Stretching zero-point energy of AlF₂

Consider the 2 bonds of AlF₂, leaving out all other motion: 1 and 2 are Al–F (1.653 Å, a = 1.88 Å⁻¹). With Δrᵢ a bond's extension and aᵢ its Morse parameter, let xᵢ = aᵢΔrᵢ ∈ ℝ, pᵢ = −i∂/∂xᵢ and yᵢ = 1 − exp(−xᵢ). Wilson's kinetic matrix and B3LYP/def2-TZVPP force constants, rounded and without couplings under 0.4%, give symmetric matrices g and f. In cm⁻¹, H = p·gp + y·fy, with

p·gp = 5.34(p₁² + p₂²) − 2.2p₁p₂,
y·fy = 31400(y₁² + y₂²) + 1500y₁y₂.

Bound its lowest eigenvalue E. All claims are about this model, not about experiment.

Bounds, including any figure marked "at least" or "at most", are rounded outwards (lower ones down, upper ones up); within lower bounds, ε and d·η/2 are rounded up, and the bonds' energies down, while the full N is shrunk slightly. The percentages below come from the printed numbers.

Uncoupled, each bond would be a Morse oscillator with energy √(gᵢᵢfᵢᵢ) − gᵢᵢ/4, in all 2·408.148 = 816.296. Since |2gᵢⱼpᵢpⱼ| ≤ ε(gᵢᵢpᵢ² + gⱼⱼpⱼ²) for ε = |gᵢⱼ|/√(gᵢᵢgⱼⱼ), and likewise for f, paying for the cross terms leaves the shares (0.794, 0.794) of the gᵢᵢ and (0.976, 0.976) of the fᵢᵢ. So E ≥ 2·359.41 = 718.82, and with one quantum in bond 1 the next level is at least 1431.28.

Completing a square with any vector field F(x) gives p·gp ≥ div F − F·g⁻¹F. Take F = N(y − η) for a matrix N with diagonal d, so that div F = Σdᵢ(1 − yᵢ), and put η = f⁻¹d/2. What remains is a quadratic form, and

E ≥ tr N − d·η/2 whenever f − Nᵀg⁻¹N ⪰ 0.

For N = diag(369.2, 369.2) that matrix has the pivots 4740, 3.47, and E ≥ 738.4 − 2.12. The choice N = √(gf) makes the matrix vanish. Its trace is half the sum of the harmonic frequencies 738.4, 888.6, which before their rounding is at least 813.491. It has d = (406.75, 406.75) and η = (0.00633, 0.00633), whose unrounded values give d·η/2 ≤ 2.573. A rounded version that passes the test exactly is N = [406.74, −37.54; −37.54, 406.74], which gives 810.907.

From above, take the product of exp(−bᵢ(1 − mᵢ)xᵢ + bᵢyᵢ), with b = (76.68, 76.68) and means ⟨y⟩ = m = (0.00637, 0.00637). Its energy is 406.86 (kinetic) + 406.89 (variances) + 2.61 (m·fm). Ritz's method multiplies it by polynomials in y. Each distance below is to the best opposite bound, 810.931195 or 810.931291, relative to the anharmonic correction 2.573.

method | bound | distance | time
N diagonal | ≥ 736.28 | 2900% | 20 ms
N full (4 entries) | ≥ 810.918 | 0.52% | <1 ms
degree 0 (1 function) | ≤ 816.4 | 213% | 10 ms
degree 2 (6 functions) | ≤ 810.992 | 2.4% | 10 ms
degree 4 (15 functions) | ≤ 810.9323 | 0.043% | 20 ms
degree 6 (28 functions) | ≤ 810.931291 | 0.0037% | 20 ms

Temple's inequality, with the variance 0.05909 at degree 6 and the next level's bound 1431.28, gives E ≥ 810.931195. That beats the full N. So 810.931195 ≤ E ≤ 810.931291 for AlF₂, and the uncoupled value is too high by at least 5.3.

Relative to the diagonal, bonds 1 and 2 are coupled by −0.206 in g and 0.024 in f, and their y's have correlation −0.116 in the Ritz state. Ignoring it costs at most 75 from below (N diagonal) and at most 5.5 from above (a product).

Gaps and ratios use the printed bounds unless stated. Intermediate decimals and uncertified values are each rounded from full precision. The final lower bound is from Temple's inequality. The rounded N that is printed proves less.